Casimir bounds for a Heisenberg magnet on the infinite edge-decorated honeycomb lattice

Site i has spin sᵢ and spin vector Sᵢ (ħ = 1), for which its name also stands. Letters name the sites of a cell, subscripts give the cell's coordinates, and H is the sum of h over all translations. Enclose the ground-state energy per cell, e₀, for
  (a) h = a₀₀·c₀₀ + a₀₀·d₀₀ + a₀₀·f₀₀ + b₀₀·c₀₀ + b₀₀·d₁₀ + b₀₀·f₀₁, with all spins 1/2
  (b) h = 2a₀₀·c₀₀ + 2a₀₀·d₀₀ + 2a₀₀·f₀₀ + b₀₀·c₀₀ + b₀₀·d₁₀ + b₀₀·f₀₁, with all spins 1/2
  (c) h = −a₀₀·c₀₀ − a₀₀·d₀₀ − a₀₀·f₀₀ + b₀₀·c₀₀ + b₀₀·d₁₀ + b₀₀·f₀₁, with spin 1 on site a; 3/2 on sites b, c, d and f
  (d) h = a₀₀·c₀₀ + a₀₀·d₀₀ + a₀₀·f₀₀ + 4b₀₀·c₀₀ + 4b₀₀·d₁₀ + 4b₀₀·f₀₁, with spin 5/2 on sites a and b; 1/2 on sites c, d and f

Bounds are rounded outwards (lower ones down, upper ones up). Percentages come from the rounded numbers as printed.

(a) Giving each term its own lowest eigenvalue, e₀ ≥ −9/2. Larger blocks can do better, and the addition of angular momenta solves some of them. Translates of a term count as the same term.

If the spins of two groups of sites add up to p ≥ q, the scalar product of their spin vectors is at least −q(p + 1). Allowing stars (a site with some of its neighbours), write h as the sum of the left sides in
  a₀₀·(c₀₀ + d₀₀ + f₀₀) ≥ −(1/2)·(5/2) = −5/4
  b₀₀·(c₀₀ + d₁₀ + f₀₁) ≥ −5/4
So e₀ ≥ −5/2 = −2.5.

For an upper bound, take the state, repeated under the translations (x, y) with y even, with
  b₀₀ and c₀₀ + d₁₀ (spin 1) coupled to spin 1/2 up, with scalar product −1 and ⟨b₀₀ᶻ⟩ = −1/6, ⟨c₀₀ᶻ⟩ = ⟨d₁₀ᶻ⟩ = 1/3
  c₀₁ + d₀₁ + f₀₁ (spin 3/2) and a₀₁ coupled to spin 1 up, with scalar product −5/4 and ⟨a₀₁ᶻ⟩ = −1/4, ⟨c₀₁ᶻ⟩ = ⟨d₀₁ᶻ⟩ = ⟨f₀₁ᶻ⟩ = 5/12
  f₀₂ and b₀₁ + a₀₂ (spin 1) coupled to spin 1/2 down, with scalar product −1 and ⟨b₀₁ᶻ⟩ = ⟨a₀₂ᶻ⟩ = −1/3, ⟨f₀₂ᶻ⟩ = 1/6
In a group of sites at its largest spin p, Sᵢ acts as sᵢ/p times the group's spin, and an inner bond gives sᵢsⱼ. The moments follow from a rule: if spins p and q are coupled to total spin S with Sᶻ = S, the first has the mean z component [S(S+1) + p(p+1) − q(q+1)]/(2S + 2). A bond between separate factors of the state gives ⟨Sᵢᶻ⟩⟨Sⱼᶻ⟩. Two cells give e₀ ≤ [(−1/3)·(1/3) + (−1/3)·(1/3) − 1/2 − 1/2 − 1/2 + (−1/6)·(5/12) − 5/12 − 5/12 − 5/12 + (−1/3)·(5/12) + (−1/3)·(5/12) − 1/2]/2 = −275/144 ≤ −1.9097.

Hence −2.5 ≤ e₀ ≤ −1.9097, a gap of 31% of the trial energy's depth below the spectrum's mean (at 0).

(b) Term by term, e₀ ≥ −27/4.

Allowing stars, write h as the sum of the left sides in
  2a₀₀·(c₀₀ + d₀₀ + f₀₀) ≥ −2·(1/2)·(5/2) = −5/2
  b₀₀·(c₀₀ + d₁₀ + f₀₁) ≥ −5/4
So e₀ ≥ −15/4 = −3.75.

For an upper bound, take the state, repeated in every cell, with
  c₀₀ + d₀₀ + f₀₀ (spin 3/2) and a₀₀ coupled to spin 1 down, with scalar product −5/4 and ⟨a₀₀ᶻ⟩ = 1/4, ⟨c₀₀ᶻ⟩ = ⟨d₀₀ᶻ⟩ = ⟨f₀₀ᶻ⟩ = −5/12
  b₀₀ᶻ = 1/2
This gives ⟨h⟩ = 2·(−5/12) + 2·(−5/12) + 2·(−5/12) + (1/2)·(−5/12) + (1/2)·(−5/12) + (1/2)·(−5/12) = −25/8 = −3.125.

Hence −3.75 ≤ e₀ ≤ −3.125, a gap of 20% of the trial energy's depth below the spectrum's mean (at 0).

(c) Term by term, e₀ ≥ −63/4.

Allowing stars, write h as the sum of the left sides in
  −a₀₀·c₀₀ ≥ −3/2
  −a₀₀·d₀₀ ≥ −3/2
  −a₀₀·f₀₀ ≥ −3/2
  b₀₀·(c₀₀ + d₁₀ + f₀₁) ≥ −(3/2)·(11/2) = −33/4
So e₀ ≥ −51/4 = −12.75.

For an upper bound, take the state, repeated in every cell, with
  c₀₀ + d₁₀ + f₀₁ (spin 9/2) and b₀₀ coupled to spin 3 up, with scalar product −33/4 and ⟨b₀₀ᶻ⟩ = −9/8, ⟨c₀₀ᶻ⟩ = ⟨d₁₀ᶻ⟩ = ⟨f₀₁ᶻ⟩ = 11/8
  a₀₀ᶻ = 1
This gives ⟨h⟩ = −11/8 − 11/8 − 11/8 − 11/4 − 11/4 − 11/4 = −99/8 = −12.375.

Hence −12.75 ≤ e₀ ≤ −12.375, a gap of 3.0% of the trial energy's depth below the spectrum's mean (at 0).

(d) Term by term, e₀ ≥ −105/4.

Allowing stars, write h as the sum of the left sides in
  3b₀₀·(c₀₀ + d₁₀ + f₀₁) ≥ −3·(3/2)·(7/2) = −63/4
  c₀₀·(a₀₀ + b₀₀) ≥ −(1/2)·6 = −3
  d₁₀·(b₀₀ + a₁₀) ≥ −3
  f₀₁·(b₀₀ + a₀₁) ≥ −3
The shared terms add up: 3 + 1 = 4 for b₀₀·c₀₀, b₀₀·d₁₀, b₀₀·f₀₁. So e₀ ≥ −99/4 = −24.75.

For an upper bound, take the state, repeated in every cell, with
  b₀₀ and c₀₀ + d₁₀ + f₀₁ (spin 3/2) coupled to spin 1 up, with scalar product −21/4 and ⟨b₀₀ᶻ⟩ = 7/4, ⟨c₀₀ᶻ⟩ = ⟨d₁₀ᶻ⟩ = ⟨f₀₁ᶻ⟩ = −1/4
  a₀₀ᶻ = 5/2
This gives ⟨h⟩ = (5/2)·(−1/4) + (5/2)·(−1/4) + (5/2)·(−1/4) + 4·(−7/4) + 4·(−7/4) + 4·(−7/4) = −183/8 = −22.875.

Hence −24.75 ≤ e₀ ≤ −22.875, a gap of 8.2% of the trial energy's depth below the spectrum's mean (at 0).